Ground state of a quantum tree with five Dirichlet ends

The wires are DE, DO, IO, IO of length 1; AB, AC, CD, EF, EG, EH, GI, CO of length 2; GJ, AO of length 4. On each, the Hamiltonian is −d²/dx². At an end marked O, ψ = 0. At the vertices A to J, ψ is continuous and its outgoing slopes add up to zero. Bound the lowest level λ₁.

Bounds are rounded outwards (lower ones down, upper ones up), and the tabulated energies are rounded up. Gaps come from the printed bounds.

The total length is 28, and cutting AB, EF, EH or GJ would isolate a part from O, so rearrangement onto an interval with one free end gives λ₁ ≥ π²/3136 ≥ 0.00314.

The torsion function w solves −w″ = 1. Its vertex values, named after the vertices, obey Σ(own − neighbour's)/ℓ = Σℓ/2, summed over a vertex's wires, of lengths ℓ:

5A − 2B − 2C = 16
−A + B = 2
−A + 3C − D = 6
−C + 5D − 2E = 4
−2D + 5E − F − G − H = 7
−E + F = 2
−2E + 5G − 2I − J = 16
−E + H = 2
−G + 5I = 4
−G + J = 8

So (A, B, C, D, E, F, G, H, I, J) = (2858, 3310, 2027, 1867, 3202, 3654, 3386, 3654, 858, 5194)/226.

wire | ℓ | w, with x from the first end | maximum | ∫w | ∫w²
AB | 2 | 1429/113 + 2x − x²/2 | 14.65 at B | 27.9587 | 391.56
AC | 2 | 1429/113 − 379x/452 − x²/2 | 12.65 at A | 22.2817 | 250.54
CD | 2 | 2027/226 + 73x/113 − x²/2 | 9.178 at x = 73/113 | 17.8968 | 160.27
DE | 1 | 1867/226 + 724x/113 − x²/2 | 14.17 at E | 11.2979 | 130.55
EF | 2 | 1601/113 + 2x − x²/2 | 16.17 at F | 31.0029 | 481.30
EG | 2 | 1601/113 + 159x/113 − x²/2 | 15.16 at x = 159/113 | 29.8171 | 444.68
EH | 2 | 1601/113 + 2x − x²/2 | 16.17 at H | 31.0029 | 481.30
GI | 2 | 1693/113 − 519x/113 − x²/2 | 14.98 at G | 19.4454 | 209.96
GJ | 4 | 1693/113 + 4x − x²/2 | 22.98 at J | 81.2625 | 1673.66
AO | 4 | 1429/113 − 525x/452 − x²/2 | 12.65 at A | 30.6254 | 289.21
CO | 2 | 2027/226 − 1575x/452 − x²/2 | 8.969 at C | 9.6357 | 59.87
DO | 1 | 1867/226 − 877x/113 − x²/2 | 8.261 at D | 4.2139 | 23.45
IO | 1 | 429/113 − 745x/226 − x²/2 | 3.796 at I | 1.9816 | 5.13
IO | 1 | 429/113 − 745x/226 − x²/2 | 3.796 at I | 1.9816 | 5.13

For a positive function, the least value of −w″/w is a lower bound (Barta), so λ₁ ≥ 1/max w ≥ 0.04351. As a trial state, w gives λ₁ ≤ ∫w/∫w² ≈ 320.40/4606.6, at most 0.06956.

Grounding one more vertex (ψ = 0 there) gives a lowest level of at most λ₂. The new torsion function peaks at 447/20 for A, 22.64 for B, 21.77 for C, 423/22 for D, 136/9 for E, 721/37 for F, 234/17 for G, 721/37 for H, 41/2 for I and 14.28 for J. With G grounded it has A = 200/17, B = 234/17, C = 130/17, D = 88/17, E = 121/17, F = 155/17, H = 155/17, I = 4/5, J = 8 and peaks at B, so Barta gives λ₂ ≥ 0.0726.

With more digits, the energy of w is 320.404/4606.61 ≈ 0.069553, and its variance is 28/4606.61 − 0.069553² ≈ 0.0012406. Temple's bound is 0.069553 − 0.0012406/(0.0726 − 0.069553), which leaves nothing. Each further step solves −v″ = w and replaces w by v. The table gives its energy and variance, and Temple's bound both with λ₂ ≥ 0.0726 and with λ₂ ≥ 0.107, which an exact count of levels proves.

step | upper | variance | lower, with 0.0726 | with 0.107 | smaller gap/upper | time so far
1 | 0.06956 | 0.0012406 | no bound | 0.03642 | 48% | <1 ms
2 | 0.065122 | 9.473×10⁻⁵ | 0.05245 | 0.06285 | 3.5% | 2 ms
3 | 0.06377 | 3.21×10⁻⁵ | 0.06013 | 0.06302 | 1.2% | 4 ms
4 | 0.063296 | 1.12×10⁻⁵ | 0.06209 | 0.06303 | 0.42% | 6 ms

With the bound on λ₂ at 1.69 times the last energy, this converges slowly. On a wire of length ℓ, a solution of energy k² is fixed by its end values, which allows an exact count. The number of levels below k² is Σ⌊kℓ/π⌋ plus the number of negative Gaussian pivots of the vertex matrix with diagonal Σ cot kℓ and off-diagonals −1/sin kℓ.

Here every kℓ is below π, so only the pivots count.

k | pivots, A to J | count
0.251 | 4.28, 0.813, 3.20, 8.27, 7.41, 1.24, 3.42, 0.749, 8.00, 0.00080 | 0
0.2511 | 4.28, 0.812, 3.20, 8.27, 7.40, 1.24, 3.42, 0.748, 7.99, −0.00015 | 1

The count alone gives 0.063001 ≤ λ₁ ≤ 0.063052. The iteration's best lower bound is sharper, so in all 0.06303 ≤ λ₁ ≤ 0.063052.